Ground-state bootstrap of a double well coupled to three harmonic modes

On the whole of ℝ⁴, with ħ = 1, H = 0.5p_x² + 0.5p_y² + 0.5p_z² + 0.25p_w² + V and
  V = (x² − 1)² + 3(y − x²/4)² + 0.5(z − x²/4)² + 0.5(w − x²)².
Bound the ground energy E₀ on both sides.

Bounds, including derived ones, are rounded outwards (lower ones down, upper ones up). Widths and growth factors come from the printed numbers, and keep two significant digits.

Expanded, V = 1.71875x⁴ − 1.5x²y − 0.25x²z − x²w − 2x² + 3y² + 0.5z² + 0.5w² + 1. The ground state is invariant under x → −x. The partial derivatives of V are
  V_x = 6.875x³ − 3xy − 0.5xz − 2xw − 4x
  V_y = −1.5x² + 6y
  V_z = −0.25x² + z
  V_w = −x² + w
Stationarity, ⟨[H, O]⟩ = 0, gives
  O = xp_x: ⟨p_x²⟩ = 6.875⟨x⁴⟩ − 3⟨x²y⟩ − 0.5⟨x²z⟩ − 2⟨x²w⟩ − 4⟨x²⟩
  O = yp_y: ⟨p_y²⟩ = −1.5⟨x²y⟩ + 6⟨y²⟩
  O = zp_z: ⟨p_z²⟩ = −0.25⟨x²z⟩ + ⟨z²⟩
  O = wp_w: ⟨p_w²⟩ = −2⟨x²w⟩ + 2⟨w²⟩
  O = p_y: −1.5⟨x²⟩ + 6⟨y⟩ = 0
  O = p_z: −0.25⟨x²⟩ + ⟨z⟩ = 0
So E₀ = ⟨ε⟩, with ε = 5.15625x⁴ − 3.75x²y − 0.625x²z − 2.5x²w − 4x² + 6y² + z² + w² + 1.

Every state has ⟨O†O⟩ ≥ 0, and the ground state also has ⟨O†[H, O]⟩ ≥ 0, as O cannot lower its energy. For O = ∂_x + W, with a polynomial W, these are ⟨P⟩ ≥ 0 and ⟨N⟩ ≥ 0, where
  P = xV_x + W² − W_x, N = ½V_xx − 2WV_x + 0.5W_x² + 0.5W_y² + 0.5W_z² + 0.25W_w², and likewise in the other variables, with their own ⟨p²⟩ from above as the first term of P.

From below:
  O = ∂_x + 0.5x: P₁ = 6.875x⁴ − 3x²y − 0.5x²z − 2x²w − 3.75x² − 0.5
  O = ∂_y + 2.3y − 0.6x²: P₂ = 0.36x⁴ − 4.26x²y + 11.29y² − 2.3
  O = ∂_z + 0.9z − 0.2x²: P₃ = 0.04x⁴ − 0.61x²z + 1.81z² − 0.9
  O = ∂_w + 1.3w − 1.3x²: P₄ = 1.69x⁴ − 5.38x²w + 3.69w² − 1.3
  ε − 0.5P₁ − 0.5P₂ − 0.5P₃ − 0.25P₄ = 1.09625x⁴ − 0.12x²y − 0.07x²z − 0.155x²w − 2.125x² + 0.355y² + 0.095z² + 0.0775w² + 3.175
This equals 2 + vᵀGv, where the positive pivots of G's Gaussian elimination show that it is a sum of squares:
  v = (w, z, y, x², 1), G = [0.0775, 0, 0, −0.0775, 0; 0, 0.095, 0, −0.035, 0; 0, 0, 0.355, −0.06, 0; −0.0775, −0.035, −0.06, 1.09625, −1.0625; 0, 0, 0, −1.0625, 1.175], pivots ≈ 0.078, 0.095, 0.36, 1.0, 0.041
Hence E₀ ≥ 2.

From above:
  O = ∂_x + 3.3x: N₅ = −45.375x⁴ + 19.8x²y + 3.3x²z + 13.2x²w + 36.7125x² − 1.5y − 0.25z − w + 3.445
  O = ∂_y + 2.4y: N₆ = 7.2x²y − 28.8y² + 5.88
  O = ∂_z + z: N₇ = 0.5x²z − 2z² + 1
  O = ∂_w + 1.4w: N₈ = 2.8x²w − 2.8w² + 0.99
  −ε − 0.114N₅ − 0.209N₆ − 0.503N₇ − 0.36N₈ − 0.028V_y − 0.029V_z − 0.117V_w = 0.0165x⁴ − 0.012x²y − 0.0027x²z − 0.0128x²w − 0.018975x² + 0.0192y² + 0.006z² + 0.008w² + 0.003y − 0.0005z − 0.003w − 3.48105
This equals −3.5 + vᵀGv:
  v = (w, z, y, x², 1), G = [0.008, 0, 0, −0.0064, −0.0015; 0, 0.006, 0, −0.00135, −0.00025; 0, 0, 0.0192, −0.006, 0.0015; −0.0064, −0.00135, −0.006, 0.0165, −0.0094875; −0.0015, −0.00025, 0.0015, −0.0094875, 0.01895], pivots ≈ 0.0080, 0.0060, 0.019, 0.0092, 0.0071
Hence E₀ ≤ 3.5.

Give weight 1 to x and weight 2 to y, z, w and each momentum. Both conditions, for all O up to a total weight, and stationarity, for products of two such O, form a semidefinite program in the moments. Its least and greatest ⟨H⟩ bound E₀, and its duals are checked exactly. The width between the bounds is relative to the zero-point energy, E₀ − min V ≈ 3.12.

constraints | free moments | lower | upper | width | seconds
⟨V⟩ with position moments only | 14 | 0 | none | — | 0.01
weight 2, without ⟨O†[H, O]⟩ ≥ 0 | 8 | 2.19 | none | — | 0.01
weight 2 (10 operators) | 8 | 2.19 | 3.48 | 0.41 | 0.03
weight 3 (18 operators) | 24 | 3.092 | 3.38 | 0.092 | 0.06
weight 4 (54 operators) | 62 | 3.123771 | 3.12431 | 1.7×10⁻⁴ | 1
weight 5 (90 operators) | 172 | 3.12380388 | 3.12380558 | 5.4×10⁻⁷ | 10

Trial states give E₀ ≤ 3.172 (Hartree product) and E₀ ≤ 3.12380464 (26 oscillator states a variable). The bootstrap's upper bound passes the first at weight 4.

With constraints left out at weight 4, each bound's distance from the opposite end of the best interval, [3.12380388, 3.12380464], grows by the factor in brackets:

restriction | lower | upper
momenta appear in no product | 3.074 (×1500) | 3.47 (×680)
no product of two momenta | 3.1202 (×110) | 3.166 (×83)
no O above weight 2 mixes variables | 3.089 (×1000) | 3.29 (×330)
⟨O†O⟩ only without momenta | 2.55 (×17000) | 3.193 (×140)
no O of weight 4 acts on w | 3.12339 (×12) | 3.1323 (×17)

The same constraints bound other means. The further columns are uncertified.

mean of | certified at weight 4 | a loose optimum at weight 2, without ⟨O†[H, O]⟩ ≥ 0 | Hartree product state
y | [0.12038, 0.12044] | 0.26 | 0.11
z | [0.12038, 0.12044] | 0.26 | 0.11
w | [0.48152, 0.48175] | 1.06 | 0.45
x² | [0.48152, 0.48175] | 1.06 | 0.45
y² | [0.22444, 0.22446] | 0.27 | 0.22
z² | [0.51740, 0.51743] | 0.57 | 0.51
w² | [0.61992, 0.62017] | 1.47 | 0.55
x²y² | [0.11885, 0.11892] | not fixed | 0.097
zw | [0.06787, 0.06794] | 0.28 | 0.050

The covariance of x² and y² is in [0.01071, 0.01085], so they are correlated. O = x + 0.15xy + 0.08xz + 0.47xw − 0.19x³ has zero mean, ⟨O[H, O]⟩ ≤ 0.5894 and ⟨O²⟩ ≥ 0.6484, so E₁ − E₀ ≤ 0.910 (diagonalization gives 0.638). The harmonic approximation min V + ½Σω, with min V ≈ 0 and ω ≈ 0.57, 0.99, 2.24, 3.86, gives 3.83, which is provably too high.